Stretching zero-point energy of iodoacetaldehyde

Consider the 6 bonds of iodoacetaldehyde (SMILES O=CCI), with the dihedral I–C–C–O near 120°, leaving out all other motion: 1 is C–I (2.188 Å, a = 1.43 Å⁻¹); 2 is C–C (1.509 Å, a = 1.91 Å⁻¹); 3 is C–O (1.203 Å, a = 2.21 Å⁻¹); 4 is C–H (1.096 Å, a = 1.92 Å⁻¹); 5 is C–H (1.099 Å, a = 1.94 Å⁻¹); 6 is C–H (1.120 Å, a = 1.98 Å⁻¹). With Δrᵢ a bond's extension and aᵢ its Morse parameter, let xᵢ = aᵢΔrᵢ ∈ ℝ, pᵢ = −i∂/∂xᵢ and yᵢ = 1 − exp(−xᵢ). Wilson's kinetic matrix and B3LYP/def2-SVP force constants, rounded and without couplings under 0.4%, give symmetric matrices g and f. In cm⁻¹, H = p·gp + y·fy, with

p·gp = 3.14p₁² + 10.2p₂² + 12p₃² + 66.8p₄² + 68.2p₅² + 71.1p₆² − 2.5p₁p₂ − 2.3p₁p₄ − 2p₁p₅ − 6.5(p₂p₃ + p₃p₆) − 3.7p₂p₄ − 3.8p₂p₅ − 4.5p₂p₆ − 3.9p₄p₅,
y·fy = 25400y₁² + 29400y₂² + 72600y₃² + 37600y₄² + 36100y₅² + 30200y₆² + 2900y₁y₂ − 430y₁y₃ + 280y₁y₆ + 11000y₂y₃ + 370y₂y₄ + 750y₂y₅ + 1500y₂y₆ + 6400y₃y₆.

Bound its lowest eigenvalue E. All claims are about this model, not about experiment.

Bounds, including any figure marked "at least", are rounded outwards (lower ones down, upper ones up); within lower bounds, ε and d·η/2 are rounded up, and the bonds' energies down. The percentages below come from the printed numbers.

Uncoupled, each bond would be a Morse oscillator with energy √(gᵢᵢfᵢᵢ) − gᵢᵢ/4, in all 281.626 + 545.063 + 930.381 + 1568.128 + 1552.033 + 1447.565 = 6324.796. Since |2gᵢⱼpᵢpⱼ| ≤ ε(gᵢᵢpᵢ² + gⱼⱼpⱼ²) for ε = |gᵢⱼ|/√(gᵢᵢgⱼⱼ), and likewise for f, paying for the cross terms leaves the shares (0.63, 0.257, 0.594, 0.82, 0.829, 0.804) of the gᵢᵢ and (0.934, 0.782, 0.805, 0.994, 0.988, 0.899) of the fᵢᵢ. So E ≥ 216.13 + 244.84 + 643.64 + 1417.11 + 1405.9 + 1231.5 = 5159.12, and with one quantum in bond 1 the next level is at least 5588.43.

Completing a square with any vector field F(x) gives p·gp ≥ div F − F·g⁻¹F. Take F = N(y − η) for a matrix N with diagonal d, so that div F = Σdᵢ(1 − yᵢ), and put η = f⁻¹d/2. What remains is a quadratic form, and

E ≥ tr N − d·η/2 whenever f − Nᵀg⁻¹N ⪰ 0.

For N = diag(178.5, 336.6, 777.1, 1479.8, 1470.4, 1376) that matrix has the pivots 14500, 15900, 14900, 3380, 1770, 1.91, and E ≥ 5618.4 − 47.32. The choice N = √(gf) makes the matrix vanish. Its trace is half the sum of the harmonic frequencies 541.4, 1033.2, 1846.9, 2923.8, 3106.7, 3201.9, which before their rounding is at least 6326.99. It has d = (275.92, 521.24, 916.30, 1584.19, 1568.42, 1460.92) and η = (0.00496, 0.00672, 0.00478, 0.0210, 0.0217, 0.0235), whose unrounded values give d·η/2 ≤ 55.43.

From above, take the product of exp(−bᵢ(1 − mᵢ)xᵢ + bᵢyᵢ), with b = (89.94, 53.69, 77.78, 23.72, 23.01, 20.61) and means ⟨y⟩ = m = (0.00506, 0.00714, 0.00486, 0.021, 0.0217, 0.0235). Its energy is 3135.46 (kinetic) + 3135.55 (variances) + 55.79 (m·fm). Ritz's method multiplies it by polynomials in y. Each distance below is to the best opposite bound, 6271.56 or 6271.77, relative to the anharmonic correction 55.43.

method | bound | distance | time
N diagonal | ≥ 5571.08 | 1260% | 40 ms
N on bonds that meet (24 entries) | ≥ 6257.2 | 26% | 50 ms
N full (36 entries) | ≥ 6271.56 | 0.38% | 20 ms
degree 0 (1 function) | ≤ 6326.9 | 99.8% | 40 ms
degree 2 (28 functions) | ≤ 6274.4 | 5.1% | 40 ms
degree 4 (210 functions) | ≤ 6271.90 | 0.61% | 70 ms
degree 6 (924 functions) | ≤ 6271.77 | 0.38% | 80 ms
degree 8 (3003 functions) | ≤ 6271.77 | 0.38% | 100 ms

Temple's inequality cannot start, since 5588.43 is 683 below the trial energy. So 6271.56 ≤ E ≤ 6271.77 for iodoacetaldehyde, and the uncoupled value is too high by at least 53.

Forcing some entries of N to zero, and maximizing its trace again, shows what the 5 kinds of pair with the largest |NᵢⱼNⱼᵢ| are worth; the loss is the fall in the lower bound. Couplings are relative to the geometric mean of the diagonal, and the correlation of the y's is the Ritz state's.

pairs | bonds | in g | in f | correlation | loss
(2,3) | C–C, C–O | −0.294 | 0.119 | −0.202 | 130
(1,2) | C–I, C–C | −0.221 | 0.053 | −0.139 | 67
(2,4) | C–C, C–H | −0.071 | 0.006 | −0.035 | 41
(2,6) | C–C, C–H | −0.084 | 0.025 | −0.045 | 52
(4,5) | C–H, C–H | −0.029 | 0 | −0.014 | 45

For other masses, recalculate the full N, and the Ritz value at degree 8 with b and m adapted to the new g. A deuteron on bond 4 makes g₄₄ = 35.99 and 5855.75 ≤ E ≤ 5855.96. A deuteron on bond 5 makes g₅₅ = 36.75 and 5860.30 ≤ E ≤ 5860.51. A deuteron on bond 6 makes g₆₆ = 38.34 and 5884.93 ≤ E ≤ 5885.14. In this model deuterium therefore prefers bond 4 (C–H), by at least 4.3 cm⁻¹.

Gaps and ratios use the printed bounds unless stated. Intermediate decimals and uncertified values are each rounded from full precision. The final lower bound is that of the full N, kept to eight decimals.